Choosing moments to bound the energy of a C₁₀H₁₀ hydrocarbon with one square in the Pariser–Parr–Pople model

The molecule is C₁₀H₁₀, with the SMILES C=CC1=C(C=C)C(=C)C1=C. Its 10 carbons, numbered in that order, have one π orbital each, and the 10 bonds are 1–2–3–4–5–6, 7–8, 9–10, 3–9, 4–7 and 7–9. The Hamiltonian is H = −t Σ hᵢⱼ + U Σ nᵢ↑nᵢ↓ + Σ Vᵢⱼ(nᵢ − 1)(nⱼ − 1), where hᵢⱼ = Σσ (c†ᵢσ cⱼσ + h.c.) hops along a bond. Here t = 2.4 eV and U = 11.26 eV. The geometry is idealized as flat, with bonds of 1.4 Å, regular rings, radial bonds from the rings and 120° angles in the chains; 1–2–3–4 and 3–4–5–6 are trans. The last sum has each pair of atoms once. At r Å apart, Vᵢⱼ is Ohno's form U/√(1 + (Ur/14.4)²) rounded to 0.01 eV, which at the shortest distances gives 7.59 eV at 1.40 Å, 6.11 eV at 1.98 Å and 5.25 eV at 2.425 Å.

E₀ is the lowest energy of this finite lattice model with 10 π electrons. Which of eight families of constraints raise a lower bound on it most cheaply?

Bounds are rounded outwards (lower ones down, upper ones up). Unless stated otherwise, gaps and percentages come from the printed numbers.

The Hückel levels are ±5.880, ±3.205, ±3.026, ±1.715 and ±0.814 eV, so 10 free electrons close a shell below a gap of 1.628 eV, at a total of −29.28 eV. With the interaction, the best determinant found, which breaks spin symmetry with |n↑ − n↓| up to 0.46, gives E₀ ≤ −19.041 eV, and a Lanczos vector of spin 0 over 63,504 determinants gives E₀ ≤ −20.674 eV. Their difference, 1.633 eV, serves as the correlation energy.

A ground state makes the matrix ⟨A†B⟩ positive semidefinite for A, B in any list of operators, and has ⟨A†(Σnᵢ − 10)⟩ = 0, so the least ⟨H⟩ under these conditions is a lower bound. The first list has 1, cᵢσ, nᵢ, nᵢ↑nᵢ↓, cᵢ↑cᵢ↓, the spins Sᵢ and their adjoints. Averaging over spin rotations, particle–hole conjugation and the symmetry (1↔6, 2↔5, 3↔4, 7↔9, 8↔10) leaves 120 unknown moments, and the bound is −29.279 eV, which up to rounding is no better than dropping the interaction. No state has the optimal moments found. They make atom 7 empty, single and double with probabilities p₀ = 0.000, p₁ = 1.000 and p₂ = 0.000, for which Cauchy–Schwarz limits √(⟨h₄₇⟩² + ⟨h₇₈⟩² + ⟨h₇₉⟩²) to √(8p₁)(√p₀ + √p₂) = 0.00, yet they have √(0.752² + 1.713² + 0.656²) = 1.98.

At atom 3 the equations of motion are
  [c₃↑, H] = −2.4c₂↑ − 2.4c₄↑ − 2.4c₉↑ + 11.26n₃↓c₃↑ + φc₃↑,
  [n₃↓c₃↑, H] = 11.26n₃↓c₃↑ + φn₃↓c₃↑ − 2.4(n₃↓c₂↑ − S⁻₃c₂↓ + c†₂↓c₃↑c₃↓) − 2.4(n₃↓c₄↑ − S⁻₃c₄↓ + c†₄↓c₃↑c₃↓) − 2.4(n₃↓c₉↑ − S⁻₃c₉↓ + c†₉↓c₃↑c₃↓),
where φ = 7.59(n₂ − 1) + 7.59(n₄ − 1) + 7.59(n₉ − 1) + 6.11(n₇ − 1) + … is the potential of the other atoms.
They suggest some of these eight candidates, each taken together with adjoints, spin-rotated images and i ↔ j:
- Hubbard operators: nᵢ↓cᵢ↑ on the 10 atoms
- bond hops: c†ᵢσ cⱼσ′ on the 10 bonds
- spin-dressed electrons: Sᶻᵢcⱼ↑ + S⁻ᵢcⱼ↓ on the 10 bonds
- charge-dressed electrons: nᵢcⱼ↑ on the 10 bonds
- exchange operators: Sᵢ·Sⱼ on the 10 bonds
- assisted hops: Σσ (nᵢ,−σ − ½)c†ᵢσ cⱼσ on the 10 bonds
- distant spin dressings: Sᶻᵢcₖ↑ + S⁻ᵢcₖ↓ on the 12 pairs i, k two bonds apart
- three-site density matrices: ρ ⪰ 0 on the 14 connected triples

Each round tries every candidate left. The table gives the share of the remaining gap that it closes, and in brackets the moments that it adds. Of those that close at least 2% and a third of the round's largest share, the best per added moment is kept. A row ends when its family is kept. We stop after six rounds. Figures for sets whose bounds aren't printed use unrounded values.

candidate | round 1 | round 2 | round 3 | round 4 | round 5 | round 6
Hubbard operators | 59% (35)
bond hops | 76% (131) | 55% (131)
spin-dressed electrons | 0% (88) | 10% (122) | 16% (115) | 37% (177)
charge-dressed electrons | 48% (88) | 47% (122) | 30% (115)
exchange operators | 0% (65) | 0% (65) | 1% (111) | <0.1% (111) | 0.1% (97) | 0% (76)
assisted hops | 34% (260) | 1% (254) | 10% (240) | 16% (212) | 13% (212) | 9% (184)
distant spin dressings | 0% (115) | 8% (163) | 11% (163) | 18% (255) | 13% (305) | 15% (305)
three-site density matrices | 59% (256) | 32% (238) | 18% (203) | 16% (175) | 20% (147)

round | added | moments | largest block | seconds for the kept set | E₀ ≥ | gap/correlation energy
1 | Hubbard operators | 155 | 10 | 0.09 | −24.213 | 217%
2 | bond hops | 286 | 12 | 0.3 | −22.251 | 97%
3 | charge-dressed electrons | 401 | 20 | 0.3 | −21.782 | 68%
4 | spin-dressed electrons | 578 | 30 | 0.7 | −21.374 | 43%
5 | three-site density matrices | 725 | 30 | 1.5 | −21.234 | 34%
6 | distant spin dressings | 1030 | 42 | 2.7 | −21.150 | 29%

The spin-dressed electrons work together with the Hubbard operators: they raise the bound by under 0.001 eV in round 1, but by 0.337 eV in round 2. Once the Hubbard operators are in, the gain from three-site density matrices falls from 5.069 eV to 1.132 eV. Leaving one family out of the final set multiplies its gap by 1.39 (Hubbard operators), 2.4 (bond hops), 1.53 (charge-dressed electrons), 1.48 (spin-dressed electrons), 1.28 (three-site density matrices) and 1.18 (distant spin dressings).

Here are some uncertified moments of the optima found, beside the symmetry-averaged trial state's. Some spin correlations are left out.

moment | round 1 | round 2 | round 6 | trial state
⟨n₁↑n₁↓⟩ | 0.122 | 0.136 | 0.149 | 0.154
⟨n₂↑n₂↓⟩ | 0.201 | 0.183 | 0.183 | 0.184
⟨n₃↑n₃↓⟩ | 0.198 | 0.178 | 0.188 | 0.185
⟨n₇↑n₇↓⟩ | 0.215 | 0.194 | 0.191 | 0.190
⟨n₈↑n₈↓⟩ | 0.135 | 0.133 | 0.149 | 0.153
⟨h₁₂⟩ | 1.558 | 1.575 | 1.617 | 1.677
⟨h₂₃⟩ | 1.071 | 0.978 | 0.894 | 0.811
⟨h₃₄⟩ | 1.033 | 1.084 | 1.184 | 1.264
⟨h₃₉⟩ | 0.805 | 0.836 | 0.735 | 0.671
⟨h₇₈⟩ | 1.559 | 1.523 | 1.594 | 1.648
⟨S₁·S₂⟩ | – | – | −0.399 | −0.418
⟨S₂·S₃⟩ | – | – | −0.134 | −0.108
⟨S₃·S₄⟩ | – | – | −0.240 | −0.259
⟨S₃·S₉⟩ | – | – | −0.086 | −0.076

The mean occupations per one-electron orbital, each rounded on its own, are:

level | round 1 | round 2 | round 6 | trial state
−5.880 | 1.998 | 1.992 | 1.979 | 1.975
−3.205 | 1.986 | 1.971 | 1.941 | 1.930
−3.026 | 1.985 | 1.971 | 1.946 | 1.940
−1.715 | 1.886 | 1.882 | 1.892 | 1.894
−0.814 | 1.675 | 1.719 | 1.762 | 1.774
0.814 | 0.325 | 0.281 | 0.238 | 0.226
1.715 | 0.114 | 0.118 | 0.108 | 0.106
3.026 | 0.015 | 0.029 | 0.054 | 0.060
3.205 | 0.014 | 0.029 | 0.059 | 0.070
5.880 | 0.002 | 0.008 | 0.021 | 0.025

With the multipliers checked in interval arithmetic, the families kept give −21.150 ≤ E₀ ≤ −20.674 eV. For the plain Hubbard model on the same graph, in units of t, here is the bracket with the first list and Hubbard operators, and the share of it that one more family closes.

model | Hubbard, U = 1t | Hubbard, U = 2t | Hubbard, U = 4t
E₀ ≤ | −9.927 | −8.098 | −5.587
E₀ ≥ | −10.070 | −8.518 | −6.418
bond hops | 0% | 1% | 3%
spin-dressed electrons | 57% | 58% | 57%
charge-dressed electrons | 25% | 20% | 18%
exchange operators | 0% | 0% | 0%
assisted hops | 0% | 0% | 0%
distant spin dressings | 42% | 38% | 32%
three-site density matrices | 13% | 20% | 23%